Testing a local energy checked on a grid for a three-term power-law potential in three dimensions

(a) A particle in three dimensions has H = −∇² + V with V = 4r⁴ + 2r − 6/r (ħ²/2m = 1). E₀ is its lowest energy. The ground state has no node, so work among radial states. Here ∇²ψ = ψ″ + 2ψ′/r, with weight r². Let C be the least value of Hξ/ξ at r = 1/2, 1, 3/2 and 2, where ξ > 0 has −ξ′/ξ = 2r² + 1. Prove or refute the claim E₀ ≥ C.
(b) As in (a), with V = 4r⁴ + 4r − 6/r.
(c) As in (a), with V = 4r⁴ + 9r − 6/r and −ξ′/ξ = 5r − 1.

Bounds are rounded outwards (lower ones down, upper ones up), and in the proof C is rounded towards E₀. Gaps and percentages come from the rounded numbers as printed.

(a) The local energy is 4r⁴ + 2r − 6/r + (8r + 2/r) − (4r⁴ + 4r² + 1) = −4r² + 10r − 1 − 4/r, with the values
  r = 1/2: −1 + 5 − 1 − 8 = −5
  r = 1: −4 + 10 − 1 − 4 = 1
  r = 3/2: −9 + 15 − 1 − 8/3 = 7/3
  r = 2: −16 + 20 − 1 − 2 = 1
so C = −5. But at r = 1/4 it is −1/4 + 5/2 − 1 − 16 = −59/4, which is lower, so Barta's inequality with ξ does not give C.

The state ψ = e^(−ar) has ⟨rⁿ⁺¹⟩/⟨rⁿ⟩ = (n + 3)/(2a), and kinetic energy a². So ⟨H⟩ = a² + 90/a⁴ + 3/a − 6a, which has a minimum near a = 3.48, and a = 7/2 gives E₀ ≤ 49/4 + 1440/2401 + 6/7 − 21 = −70043/9604 < −7.29. That is less than C, so the claim is false.

A valid lower bound. For real W(r), integrating ‖ψ′ + Wψ‖² by parts gives H = A†A + U, with A = d/dr + W and U = V + div W − W², where div W = W′ + 2W/r (it is enough to treat ψ that vanish near r = 0). As A†A ≥ 0, E₀ ≥ inf U, and a number lies under U if the difference can be written with no negative term. With W = br² + a, U = (4 − b²)r⁴ − 2abr² + (4b + 2)r − a² + (2a − 6)/r, and inf U is largest near a = 3.10 and b = 1.18. For W = 23r²/20 + 31/10,
  div W = 23r/5 + 31/(5r) and W² = 529r⁴/400 + 713r²/100 + 961/100
  U = 1071r⁴/400 − 713r²/100 + 33r/5 − 961/100 + 1/(5r)
  r(U + 38/5) = 1071r⁵/400 − 713r³/100 + 33r²/5 − 201r/100 + 1/5 = (r − 1/4)²[(r − 3/4)²(1071r/400 + 4259/800) + (1/32)(r − 19/8)² + 1491/51200] + 3r²/1280 + 87r/20480 ≥ 0
so E₀ ≥ −38/5 = −7.6.

So −7.60 ≤ E₀ ≤ −7.29, a gap of 2.7% of the kinetic energy (11.4). Numerically (uncertified) E₀ ≈ −7.474. On the same scale the lower bound misses it by 1.1%, and the upper by 1.6%. C = −5 lies above the numerical E₀ by 22% of that scale.

(b) The local energy is 4r⁴ + 4r − 6/r + (8r + 2/r) − (4r⁴ + 4r² + 1) = −4r² + 12r − 1 − 4/r, with the values
  r = 1/2: −1 + 6 − 1 − 8 = −4
  r = 1: −4 + 12 − 1 − 4 = 3
  r = 3/2: −9 + 18 − 1 − 8/3 = 16/3
  r = 2: −16 + 24 − 1 − 2 = 5
so C = −4. But at r = 1/4 it is −1/4 + 3 − 1 − 16 = −57/4, which is lower, so Barta's inequality with ξ does not give C.

The state ψ = e^(−ar) has ⟨rⁿ⁺¹⟩/⟨rⁿ⟩ = (n + 3)/(2a), and kinetic energy a². So ⟨H⟩ = a² + 90/a⁴ + 6/a − 6a, which has a minimum near a = 3.55, and a = 7/2 gives E₀ ≤ 49/4 + 1440/2401 + 12/7 − 21 = −61811/9604 < −6.435. That is less than C, so the claim is false.

A valid lower bound. With W = kr² + br + a, U = (4 − k²)r⁴ − 2bkr³ − (2ak + b²)r² + (−2ab + 4k + 4)r + 3b − a² + (2a − 6)/r, and inf U is largest near a = 3.04, b = 0.522 and k = 0.775. For W = 3r²/4 + r/2 + 61/20,
  div W = 3r + 3/2 + 61/(10r) and W² = 9r⁴/16 + 3r³/4 + 193r²/40 + 61r/20 + 3721/400
  U = 55r⁴/16 − 3r³/4 − 193r²/40 + 79r/20 − 3121/400 + 1/(10r)
  r(U + 1683/250) = 55r⁵/16 − 3r⁴/4 − 193r³/40 + 79r²/20 − 2141r/2000 + 1/10 = (r − 3/5)²[(r − 1/5)²(55r/16 + 15/4) + (r − 37/108)² + 607/58320] + 19r³/540 ≥ 0
so E₀ ≥ −1683/250 = −6.732.

So −6.732 ≤ E₀ ≤ −6.435, a gap of 2.5% of the kinetic energy (12.0). Numerically (uncertified) E₀ ≈ −6.6323. On the same scale the lower bound misses it by 0.83%, and the upper by 1.6%. C = −4 lies above the numerical E₀ by 22% of that scale.

(c) The local energy is 4r⁴ + 9r − 6/r + (15 − 2/r) − (25r² − 10r + 1) = 4r⁴ − 25r² + 19r + 14 − 8/r, with the values
  r = 1/2: 1/4 − 25/4 + 19/2 + 14 − 16 = 3/2
  r = 1: 4 − 25 + 19 + 14 − 8 = 4
  r = 3/2: 81/4 − 225/4 + 57/2 + 14 − 16/3 = 7/6
  r = 2: 64 − 100 + 38 + 14 − 4 = 12
so C = 7/6 > 1.16. But at r = 1/4 it is 1/64 − 25/16 + 19/4 + 14 − 32 = −947/64, which is lower, so Barta's inequality with ξ does not give C.

The state ψ = e^(−ar) has ⟨rⁿ⁺¹⟩/⟨rⁿ⟩ = (n + 3)/(2a), and kinetic energy a². So ⟨H⟩ = a² + 90/a⁴ + 27/(2a) − 6a, which has a minimum near a = 3.73, and a = 4 gives E₀ ≤ 16 + 45/128 + 27/8 − 24 = −547/128 < −4.27. That is less than C, so the claim is false.

A valid lower bound. With W = kr² + br + a, U = (4 − k²)r⁴ − 2bkr³ − (2ak + b²)r² + (−2ab + 4k + 9)r + 3b − a² + (2a − 6)/r, and inf U is largest near a = 3.03, b = 1.24 and k = 0.471. For W = 7r²/15 + 37r/30 + 91/30,
  div W = 28r/15 + 37/10 + 91/(15r) and W² = 49r⁴/225 + 259r³/225 + 3917r²/900 + 3367r/450 + 8281/900
  U = 851r⁴/225 − 259r³/225 − 3917r²/900 + 1523r/450 − 4951/900 + 1/(15r)
  r(U + 2343/500) = 851r⁵/225 − 259r⁴/225 − 3917r³/900 + 1523r²/450 − 917r/1125 + 1/15 = (r − 3/5)²[(r − 1/5)²(851r/225 + 125/27) + 914r²/3375 + 3497r/67500] + 104r²/84375 + 373r/562500 ≥ 0
so E₀ ≥ −2343/500 > −4.69.

So −4.69 ≤ E₀ ≤ −4.27, a gap of 3.2% of the kinetic energy (13.3). Numerically (uncertified) E₀ ≈ −4.614. On the same scale the lower bound misses it by 0.57%, and the upper by 2.6%. C ≈ 1.167 lies above the numerical E₀ by 43% of that scale.